Ground-state bootstrap of a chain of double wells

On the whole of ℝ³, with ħ = 1, H = ½(p_x² + p_y² + p_z²) + V and
  V = −2(x² + y² + z²) + (x⁴ + y⁴ + z⁴) + 0.5[(x² − y²)² + (y² − z²)²].
Bound the ground energy E₀ on both sides.

Bounds, including derived ones, are rounded outwards (lower ones down, upper ones up). Widths, growth factors and percentages come from the printed numbers, and keep two significant digits.

Expanded, V = 1.5x⁴ − x²y² + 2y⁴ − y²z² + 1.5z⁴ − 2x² − 2y² − 2z². The ground state is invariant under z → −z, y → −y, x → −x and (x, z) → (z, x). The partial derivatives of V are
  V_x = 6x³ − 2xy² − 4x
  V_y = −2x²y + 8y³ − 2yz² − 4y
  V_z = −2y²z + 6z³ − 4z
Stationarity, ⟨[H, O]⟩ = 0, gives
  O = xp_x: ⟨p_x²⟩ = 6⟨x⁴⟩ − 2⟨x²y²⟩ − 4⟨x²⟩
  O = yp_y: ⟨p_y²⟩ = −2⟨x²y²⟩ + 8⟨y⁴⟩ − 2⟨y²z²⟩ − 4⟨y²⟩
So E₀ = ⟨ε⟩, with ε = 4.5x⁴ − 3x²y² + 6y⁴ − 3y²z² + 4.5z⁴ − 4x² − 4y² − 4z².

Every state has ⟨O†O⟩ ≥ 0, and the ground state also has ⟨O†[H, O]⟩ ≥ 0, as O cannot lower its energy. For O = ∂_x + W, with a polynomial W, these are ⟨P⟩ ≥ 0 and ⟨N⟩ ≥ 0, where
  P = xV_x + W² − W_x, N = ½V_xx − 2WV_x + 0.5|∇W|², and likewise in the other variables.

From below:
  O = ∂_x + 0.5x: P₁ = 6x⁴ − 2x²y² − 3.75x² − 0.5
  O = ∂_y + 0.5y: P₂ = −2x²y² + 8y⁴ − 2y²z² − 3.75y² − 0.5
  O = ∂_z + 0.5z: P₃ = −2y²z² + 6z⁴ − 3.75z² − 0.5
  ε − 0.5P₁ − 0.5P₂ − 0.5P₃ = 1.5x⁴ − x²y² + 2y⁴ − y²z² + 1.5z⁴ − 2.125x² − 2.125y² − 2.125z² + 0.75
This equals −2.7 + vᵀGv, where the positive pivots of G's Gaussian elimination show that it is a sum of squares:
  v = (z², y², x², 1), G = [1.5, −0.5, 0, −1.0625; −0.5, 2, −0.5, −1.0625; 0, −0.5, 1.5, −1.0625; −1.0625, −1.0625, −1.0625, 3.45], pivots ≈ 1.5, 1.8, 1.4, 0.063
Hence E₀ ≥ −2.7.

From above:
  O = ∂_x + 3.06x: N₄ = −36.72x⁴ + 12.24x²y² + 33.48x² − y² + 2.6818
  O = ∂_y + 3.62y: N₅ = 14.48x²y² − 57.92y⁴ + 14.48y²z² − x² + 40.96y² − z² + 4.5522
  O = ∂_z + 3.06z: N₆ = 12.24y²z² − 36.72z⁴ − y² + 33.48z² + 2.6818
  −ε − 0.123N₄ − 0.104N₅ − 0.123N₆ = 0.01656x⁴ − 0.01144x²y² + 0.02368y⁴ − 0.01144y²z² + 0.01656z⁴ − 0.01404x² − 0.01384y² − 0.01404z² − 1.1331516
This equals −1.18 + vᵀGv:
  v = (z², y², x², 1), G = [0.01656, −0.00572, 0, −0.00702; −0.00572, 0.02368, −0.00572, −0.00692; 0, −0.00572, 0.01656, −0.00702; −0.00702, −0.00692, −0.00702, 0.0468484], pivots ≈ 0.017, 0.022, 0.015, 0.034
Hence E₀ ≤ 1.18.

Give weight 1 to x, y and z and weight 2 to each momentum. Both conditions, for all O up to a total weight, and stationarity, for products of two such O, form a semidefinite program in the moments. Its least and greatest ⟨H⟩ bound E₀, and its duals are checked exactly. The width between the bounds is relative to the zero-point energy, E₀ − min V ≈ 3.21.

constraints | free moments | lower | upper | width | seconds
⟨V⟩ with position moments only | 6 | −3.0001 | none | — | 0.03
weight 2, without ⟨O†[H, O]⟩ ≥ 0 | 6 | −2.64 | none | — | 0.05
weight 2 (13 operators) | 6 | −2.64 | 1.13 | 1.2 | 0.08
weight 3 (32 operators) | 14 | 0.10 | 1.03 | 0.29 | 0.2
weight 4 (71 operators) | 27 | 0.2089 | 0.46 | 0.078 | 0.5
weight 5 (140 operators) | 49 | 0.21167 | 0.2162 | 0.0014 | 1
weight 6 (259 operators) | 81 | 0.2117751 | 0.211833 | 1.8×10⁻⁵ | 6
weight 7 (448 operators) | 131 | 0.21177802 | 0.21177872 | 2.2×10⁻⁷ | 37

Trial states give E₀ ≤ 0.232 (Hartree product) and E₀ ≤ 0.2117798 (24 oscillator states a variable). The bootstrap's upper bound passes the first at weight 5.

With constraints left out at weight 5, each bound's distance from the opposite end of the best interval, [0.21177802, 0.21177872], grows by the factor in brackets:

restriction | lower | upper
no product of two momenta | 0.2091 (×25) | 0.53 (×72)
⟨O†O⟩ only without momenta | 0.174 (×350) | 0.36 (×34)
⟨O†[H, O]⟩ ≥ 0 only to weight 4, stationarity kept | 0.2089 (×26) | 0.46 (×56)
⟨O†O⟩ only to weight 4 | 0.21135 (×3.9) | 0.255 (×9.8)
no O of weight 5 acts on y | 0.2094 (×22) | 0.309 (×22)

The same constraints bound other means. The further columns are uncertified.

mean of | certified at weight 5 | a loose optimum at weight 2, without ⟨O†[H, O]⟩ ≥ 0 | Hartree product state
x² | [0.47834, 0.47921] | 1.056 | 0.47
y² | [0.4387, 0.4401] | 1.06 | 0.43
x²y² | [0.2312, 0.2329] | 1.12 | 0.20
x²z² | [0.2314, 0.2334] | 1.12 | 0.22
x⁴ | [0.5110, 0.5125] | 1.115 | 0.50
p_x² | [0.6903, 0.6932] | 0.24 | 0.69

The loose optimum has ⟨x⁴⟩/⟨x²⟩² = 1.00, as if |x| took a single value, while the true ratio is in [2.225, 2.240]. O = x − 0.14x³ + 0.05xy² + 0.01xz² has zero mean, ⟨O[H, O]⟩ ≤ 0.367 and ⟨O²⟩ ≥ 0.3743, so E₁ − E₀ ≤ 0.981 (diagonalization gives 0.969). A Gaussian with variances 0.36, 0.33 and 0.36 gives E₀ ≤ 0.556, above the best upper bound by 11% of the zero-point energy.